Anticommutation bounds for the XY model on a ring of 8 with second-neighbour bonds

With Pauli matrices X, Y, Z on 8 sites, H is the sum of
4XᵢXⱼ + YᵢYⱼ on i–j = 1–2, 1–3, 1–7, 1–8, 2–3, 2–4, 2–8, 3–4, 3–5, 4–5, 4–6, 5–6, 5–7, 6–7, 6–8, 7–8
Bound its lowest eigenvalue E₀.

Bounds, including those on the stars' eigenvalues, are rounded outwards (lower ones down, upper ones up). Percentages come from the printed bounds.

The 32 terms alone give E₀ ≥ −16×4 − 16×1 = −80. If strings P anticommute in pairs, (Σ cP)² = Σ c². Split H into such groups, and add up their minima:
  4X₁X₂ + Y₁Y₇ ≥ −√17
  Y₁Y₂ + 4X₁X₃ ≥ −√17
  Y₁Y₃ + 4X₁X₈ ≥ −√17
  4X₁X₇ + Y₁Y₈ ≥ −√17
  4X₂X₃ + Y₃Y₅ ≥ −√17
  Y₂Y₃ + 4X₃X₄ ≥ −√17
  4X₂X₄ + Y₂Y₈ ≥ −√17
  Y₂Y₄ + 4X₂X₈ ≥ −√17
  Y₃Y₄ + 4X₄X₅ ≥ −√17
  4X₃X₅ + Y₅Y₆ ≥ −√17
  Y₄Y₅ + 4X₅X₇ ≥ −√17
  4X₄X₆ + Y₆Y₇ ≥ −√17
  Y₄Y₆ + 4X₆X₈ ≥ −√17
  4X₅X₆ + Y₆Y₈ ≥ −√17
  Y₅Y₇ + 4X₇X₈ ≥ −√17
  4X₆X₇ + Y₇Y₈ ≥ −√17
So E₀ ≥ −16×√17 ≥ −65.970.

Or split H into stars, each with half of each of one site's bonds. Their lowest eigenvalues are at least −8.085 for {1…8}, so E₀ ≥ −64.68.

From above, take a stabilizer state with X₁X₃ = X₁X₇ = X₁X₈ = X₂X₃ = X₂X₄ = X₃X₅ = X₄X₆ = −1. Then X₂X₈ = X₁X₃·X₁X₈·X₂X₃ = −1, X₄X₅ = X₂X₃·X₂X₄·X₃X₅ = −1, X₅X₇ = X₁X₃·X₁X₇·X₃X₅ = −1, X₆X₇ = X₁X₃·X₁X₇·X₂X₃·X₂X₄·X₄X₆ = −1, X₆X₈ = X₁X₃·X₁X₈·X₂X₃·X₂X₄·X₄X₆ = −1, X₁X₂ = X₁X₃·X₂X₃ = +1 (frustrated), X₃X₄ = X₂X₃·X₂X₄ = +1 (frustrated), X₅X₆ = X₂X₃·X₂X₄·X₃X₅·X₄X₆ = +1 (frustrated) and X₇X₈ = X₁X₇·X₁X₈ = +1 (frustrated). The other 16 terms average 0, as each anticommutes with one of these (Y₁Y₂ with X₁X₃, Y₁Y₃ with X₁X₇, Y₁Y₇ with X₁X₃, Y₁Y₈ with X₁X₃, Y₂Y₃ with X₁X₃, Y₂Y₄ with X₂X₃, Y₂Y₈ with X₁X₈, Y₃Y₄ with X₁X₃, …). So E₀ ≤ −12×4 + 4×4 = −32.

Diagonalization certifies −33.17955 ≤ E₀ ≤ −33.17954. Relative to that upper bound, the groups are 98.8% off, the stars 95% and the stabilizer state 3.6%. A moment bound minimizes ⟨H⟩ requiring only ⟨O†O⟩ ≥ 0, for O in the span of 1 and:
  the 24 single Paulis (12 moments after symmetry): E₀ ≥ −40.001, 21% off
  the 32 terms, knowing only which anticommute (Lovász): E₀ ≥ −65.970, 98.8% off
  the terms, with their true products (34 moments): E₀ ≥ −34.215, 3.1% off
  + all strings on a site or bond (120 moments, 0.2 s): E₀ ≥ −33.441, 0.79% off
  + products of touching terms (202 moments, 2 s): E₀ ≥ −33.1796, <0.001% off
  + products of any two terms (382 moments, 25 s): E₀ ≥ −33.1796, <0.001% off

Uncertified means of each type of term:
term | Lovász | last relaxation | a ground state
XX | −0.970 | −0.483 | −0.483
YY | −0.243 | −0.141 | −0.141